Choosing moments to bound the energy of a seven-site cluster with nine bonds in the attractive Hubbard model

The seven sites have one orbital each, and the nine bonds are 1–2–3–4–5–6, 1–6, 1–7, 3–5 and 3–6. The Hamiltonian is H = −t Σ hᵢⱼ + U Σ nᵢ↑nᵢ↓, where hᵢⱼ = Σσ (c†ᵢσ cⱼσ + h.c.) hops along a bond. Here t = 1 and U = −2, so energies are in units of t.

E₀ is the lowest energy of this finite lattice model with four electrons. Which of nine families of constraints raise a lower bound on it most?

Bounds are rounded outwards (lower ones down, upper ones up), and in the table of candidates, shares between 1.5% and 2% are rounded down. Unless stated otherwise, gaps and percentages come from the printed numbers.

The one-electron levels are −2.879, −1.389, −0.261, 0, 1, 1.272 and 2.257, so four free electrons close a shell below a gap of 1.128, at a total of −8.54. With the interaction, the best determinant found gives E₀ ≤ −9.90417, and a Lanczos vector of spin 0 over 441 determinants gives E₀ ≤ −10.14237. Their difference, 0.23820, serves as the correlation energy.

A ground state makes the matrix ⟨A†B⟩ positive semidefinite for A, B in any list of operators, and has ⟨A†(Σnᵢ − 4)⟩ = 0, so the least ⟨H⟩ under these conditions is a lower bound. The first list has 1, cᵢσ, nᵢ, nᵢ↑nᵢ↓, cᵢ↑cᵢ↓, the spins Sᵢ and their adjoints. Averaging over spin rotations leaves 161 unknown moments, and the bound is −12.53646, which up to rounding is the free value plus U for two pairs. No state has the optimal moments found. They make site 1 empty, single and double with probabilities p₀ = 0.509, p₁ = 0.000 and p₂ = 0.491, for which Cauchy–Schwarz limits √(⟨h₁₂⟩² + ⟨h₁₆⟩² + ⟨h₁₇⟩²) to √(8p₁)(√p₀ + √p₂) = 0.00, yet they have √(1.172² + 0.772² + 1.289²) = 1.91.

At site 1 the equations of motion are
  [c₁↑, H] = −c₂↑ − c₆↑ − c₇↑ − 2n₁↓c₁↑,
  [n₁↓c₁↑, H] = −2n₁↓c₁↑ − (n₁↓c₂↑ − S⁻₁c₂↓ + c†₂↓c₁↑c₁↓) − (n₁↓c₆↑ − S⁻₁c₆↓ + c†₆↓c₁↑c₁↓) − (n₁↓c₇↑ − S⁻₁c₇↓ + c†₇↓c₁↑c₁↓).
They suggest some of these nine candidates, each taken together with adjoints, spin-rotated images and i ↔ j:
- Hubbard operators: nᵢ↓cᵢ↑ on the 7 sites
- bond hops: c†ᵢσ cⱼσ′ on the 9 bonds
- charge-dressed electrons: nᵢcⱼ↑ on the 9 bonds
- pair-dressed holes: c†ⱼ↓cᵢ↑cᵢ↓ on the 9 bonds
- spin-3/2 operators: S⁺ᵢcⱼ↓ on the 9 bonds
- electron triples: cᵢ↑cᵢ↓cⱼ↑ on the 9 bonds
- distant pair dressings: c†ₖ↓cᵢ↑cᵢ↓ on the 8 pairs i, k two bonds apart
- two-site density matrices: ρ ⪰ 0 on the 9 bonds
- three-site density matrices: ρ ⪰ 0 on the 13 connected triples

Each round tries every candidate left. The table gives the share of the remaining gap that it closes, and the best is kept. A row ends when its family is kept. We stop after six rounds. Figures for sets whose bounds aren't printed use unrounded values.

candidate | round 1 | round 2 | round 3 | round 4 | round 5 | round 6
Hubbard operators | 95%
bond hops | 86% | 6% | 7% | 0.2% | 2% | 0.2%
charge-dressed electrons | 0% | 47%
pair-dressed holes | 0% | 32% | 62%
spin-3/2 operators | 0% | 0% | 0% | 0% | 0.2% | 0.3%
electron triples | 0% | 0% | 3% | 7% | 1.9% | 3%
distant pair dressings | 0% | 24% | 33% | 44% | 38%
two-site density matrices | 61% | 7% | 5% | 1% | 0% | 0%
three-site density matrices | 86% | 45% | 52% | 53%

round | added | moments | largest block | seconds for the kept set | E₀ ≥ | gap/correlation energy
1 | Hubbard operators | 224 | 14 | 0.03 | −10.27376 | 55%
2 | charge-dressed electrons | 511 | 32 | 0.1 | −10.21180 | 29%
3 | pair-dressed holes | 955 | 50 | 0.6 | −10.16893 | 11%
4 | three-site density matrices | 1536 | 50 | 2.8 | −10.15473 | 5.2%
5 | distant pair dressings | 2021 | 66 | 5.5 | −10.15002 | 3.2%
6 | electron triples | 2047 | 66 | 5.2 | −10.14976 | 3.1%

The charge-dressed electrons work together with the Hubbard operators: they raise the bound by under 0.001 in round 1, but by 0.06196 in round 2. Once the Hubbard operators are in, the gain from bond hops falls from 2.057 to 0.008. Leaving one family out of the final set multiplies its gap by 8.3 (Hubbard operators), 2.9 (charge-dressed electrons), 2.9 (pair-dressed holes), 1.96 (three-site density matrices), 1.64 (distant pair dressings) and 1.04 (electron triples).

Here are some uncertified moments of the optima found, beside the trial state's. Spin correlations are left out where the energy needn't fix them yet.

moment | round 1 | round 2 | round 6 | trial state
⟨n₁⟩ | 1.069 | 1.109 | 1.161 | 1.170
⟨n₂⟩ | 0.349 | 0.344 | 0.310 | 0.304
⟨n₃⟩ | 0.676 | 0.676 | 0.678 | 0.679
⟨n₄⟩ | 0.488 | 0.459 | 0.452 | 0.450
⟨n₅⟩ | 0.631 | 0.636 | 0.640 | 0.641
⟨n₁↑n₁↓⟩ | 0.374 | 0.383 | 0.398 | 0.400
⟨n₂↑n₂↓⟩ | 0.082 | 0.079 | 0.056 | 0.052
⟨n₃↑n₃↓⟩ | 0.169 | 0.160 | 0.156 | 0.156
⟨n₄↑n₄↓⟩ | 0.125 | 0.102 | 0.088 | 0.086
⟨n₅↑n₅↓⟩ | 0.158 | 0.154 | 0.147 | 0.146
⟨h₁₂⟩ | 1.020 | 1.050 | 1.062 | 1.063
⟨h₁₆⟩ | 0.794 | 0.785 | 0.769 | 0.766
⟨h₁₇⟩ | 1.129 | 1.155 | 1.209 | 1.220
⟨h₂₃⟩ | 0.439 | 0.416 | 0.365 | 0.356
⟨h₃₄⟩ | 0.978 | 0.971 | 0.986 | 0.990
⟨S₁·S₂⟩ | – | – | −0.089 | −0.088
⟨S₁·S₆⟩ | – | – | −0.049 | −0.050
⟨S₁·S₇⟩ | – | – | −0.112 | −0.112
⟨S₂·S₃⟩ | – | – | −0.014 | −0.013

The mean occupations per one-electron orbital, each rounded on its own, are:

level | round 1 | round 2 | round 6 | trial state
−2.879 | 1.971 | 1.970 | 1.962 | 1.962
−1.389 | 1.772 | 1.824 | 1.890 | 1.900
−0.261 | 0.114 | 0.088 | 0.042 | 0.033
0.000 | 0.095 | 0.046 | 0.028 | 0.025
1.000 | 0.027 | 0.041 | 0.041 | 0.042
1.272 | 0.012 | 0.014 | 0.017 | 0.017
2.257 | 0.009 | 0.016 | 0.020 | 0.021

With the multipliers checked in interval arithmetic, the families kept give −10.14976 ≤ E₀ ≤ −10.14237. For other values of U, here is the bracket with the first list and Hubbard operators, and the share of it that one more family closes.

U | −8 | 1 | 2 | 4 | 8 | 16
E₀ ≤ | −18.574 | −7.973 | −7.536 | −6.931 | −6.296 | −5.803
E₀ ≥ | −19.013 | −8.014 | −7.674 | −7.303 | −6.975 | −6.738
bond hops | 1% | 19% | 23% | 25% | 23% | 22%
charge-dressed electrons | 46% | 59% | 58% | 56% | 53% | 53%
pair-dressed holes | 26% | 39% | 36% | 32% | 21% | 10%
spin-3/2 operators | 0% | 0% | 0% | 0% | 0% | 0%
electron triples | 0% | 0% | 0% | 0% | 0% | 0%
distant pair dressings | 15% | 32% | 30% | 24% | 13% | 6%
two-site density matrices | 10% | 15% | 15% | 17% | 13% | 11%
three-site density matrices | 37% | 53% | 56% | 59% | 61% | 60%